Band minimum with Rashba spin–orbit coupling, in a rectangular lattice with plane group pg

A spin-½ particle in the infinite plane has H = p² + 0.3 p₁σy − 0.3 p₂σx + V, where p₁ and p₂ are the components of −i∇ along ∇x and across it (on the side of ∇y), and

V = −0.4 C₁ + 0.8 C₂ − 0.2 C₃
C₁ = cos x
C₂ = sin x cos y
C₃ = sin 2y

The coordinates are the phases bᵢ·r of the cell's reciprocal basis, so ∇² = ∂x² + 1.5∂y², with energies in units of ħ²b₁²/2m. Reciprocal vectors G = (h, j) have integer entries, and |G|² = h² + 1.5j². Bound its least energy E₁ over all Bloch vectors.

Bounds are rounded outwards (lower ones down, upper ones up), and squared distances are rounded up. Percentages come from the printed numbers.

Term by term V ≥ −(0.4×1 + 0.8×1 + 0.2×1) = −1.4, and subdividing the cell proves V ≥ v = −0.983. First bound E₀, the least energy of p² + V, whose eigenfunction is positive and so fully symmetric.

function | t = p² | mean square
f₁ = 1 | 0 | 1
f₂ = cos x | 1 | 1/2
f₃ = sin x cos y | 2.5 | 1/4
f₄ = cos 2x | 4 | 1/2
f₅ = sin 2x cos y | 5.5 | 1/4
f₆ = sin 2y | 6 | 1/2
f₇ = cos x sin 2y | 7 | 1/4

C₁f₁ = f₂
C₂f₁ = f₃
C₃f₁ = f₆
Vf₁ = −0.4 f₂ + 0.8 f₃ − 0.2 f₆
C₁f₂ = (1/2) f₁ + (1/2) f₄
C₂f₂ = (1/2) f₅
C₃f₂ = f₇
Vf₂ = −0.2 f₁ − 0.2 f₄ + 0.4 f₅ − 0.2 f₇

Orthogonal to f₁ and f₂, p² + V ≥ t + v ≥ 2.5 − 0.983 = 1.517. So E = −0.17 is a lower bound if the Schur complement of p² + V − E on f₁ and f₂ is nonnegative. Each other function lowers that by at most the product of its couplings over t + v − E, which leaves [[a, b], [b, c]], with
a = 0.17 − 0.16/1.687 − 0.02/5.187 ≥ 0.0713
c = 0.585 − 0.02/3.187 − 0.04/4.687 − 0.01/6.187 ≥ 0.5685
b = −0.2
As a > 0 and ac ≥ b², E₀ ≥ −0.17. From above, f₁ + u f₂ has energy (−0.4 u + 0.5 u²)/(1 + 0.5 u²), and u = 0.37 gives E₀ ≤ −0.074. More functions give −0.13702 ≤ E₀ ≤ −0.13701.

Without V the least energy is min [p² − 0.3 |p|] = −0.0225, so E₁ ≥ −1.0055. Multiplying the minimizing spinor plane wave by that eigenfunction gives E₁ ≤ E₀ − 0.0225 ≤ −0.1595. Completing squares, H = (p₁ + 0.15σy)² + (p₂ − 0.15σx)² − 0.045 + V. A gauge field, even a matrix one, can't bring the kinetic energy below that of the spinor's modulus, so this diamagnetic inequality gives E₁ ≥ E₀ − 0.045 ≥ −0.1821. Or give a share s of p² to the spin terms and the rest to V, and add the two parts' least energies. These rows include the best of s = 0.1, 0.2, …, 0.9:

s | spin part ≥ | lattice part ≥ | E₁ ≥
0.1 | −0.2250 | −0.1501 | −0.3751
0.3 | −0.0750 | −0.1845 | −0.2595
0.5 | −0.0450 | −0.2371 | −0.2821

V's symmetries, with the spin turned to match, and time reversal leave 1/4 of the zone, a quadrilateral with corners Γ = (0, 0), X = (1/2, 0), Y = (0, 1/2) and S = (1/2, 1/2). Keep 82 spinor waves, and use H ≥ p² − 0.3 |p| − 0.983 on the rest, with |p| ≥ |G| − max |k|, in a Schur complement at energy 0.7, to get a lower matrix. Cut the domain into cells, and let μ be the lower matrix's least eigenvalue at k, which is at most the lowest band there. For any point c, μ − |k − c|² is concave in k, so its least value at the corners bounds the whole cell. With rounded entries, eight triangles give E₁ ≥ −0.1711:

corners | μ there | c | squared distance to c | least difference
Γ, (0, 1/4), (1/8, 1/8) | −0.1447, −0.1423, −0.1626 | (0.05, 0.12) | 0.0241, 0.0279, 0.0057 | −0.1702
Γ, (1/4, 0), (1/8, 1/8) | −0.1447, −0.1536, −0.1626 | (0.14, 0.06) | 0.0250, 0.0175, 0.0066 | −0.1711
(0, 1/4), Y, (1/4, 1/4) | −0.1423, 0.0334, −0.1167 | (0.07, 0.25) | 0.0049, 0.0987, 0.0324 | −0.1491
(1/8, 1/8), (0, 1/4), (1/4, 1/4) | −0.1626, −0.1423, −0.1167 | (0.09, 0.16) | 0.0031, 0.0203, 0.0378 | −0.1657
(1/8, 1/8), (1/4, 0), (1/4, 1/4) | −0.1626, −0.1536, −0.1167 | (0.17, 0.08) | 0.0051, 0.0160, 0.0498 | −0.1696
(1/4, 0), X, (1/4, 1/4) | −0.1536, −0.0857, −0.1167 | (0.25, 0.08) | 0.0096, 0.0721, 0.0434 | −0.1632
(1/4, 1/4), Y, S | −0.1167, 0.0334, 0.1080 | (1/4, 1/4) | 0, 0.1563, 0.1563 | −0.1229
(1/4, 1/4), X, S | −0.1167, −0.0857, 0.1080 | (0.35, 0.15) | 0.0250, 0.0563, 0.2063 | −0.1420

Ritz's value at about (0, 0.121), found by the bisection below, gives E₁ ≤ −0.165480. The slack is the distance to the best upper bound, as a share of E₀ − E₁ ≈ 0.0285. Now bisect the worst cell repeatedly, each half keeping its parent's bound if that is better. Here the corner values and distances aren't rounded.

method | E₁ ≥ | slack | time
diamagnetic | −0.1821 | 58% | –
sharing, s = 0.3 | −0.2595 | 330% | –
two triangles | −0.2031 | 132% | 8 ms
eight triangles | −0.1699 | 16% | 44 ms
30 triangles | −0.16565 | 0.60% | 0.2 s
120 triangles | −0.165483 | 0.011% | 0.7 s

So −0.165483 ≤ E₁ ≤ −0.165480. At Γ the band is at least −0.1447, so the minimum isn't there. The spin terms gain between 1.26 and 1.27 times what they do without V. At other couplings:

spin–orbit terms times | E₀ − E₁ | without V | a near-best k
0.5 | [0.0071, 0.0072] | 0.0056 | (0, 0.06)
1 | [0.0284, 0.0285] | 0.0225 | (0, 0.12)
1.5 | [0.0639, 0.0640] | 0.0506 | (0, 0.18)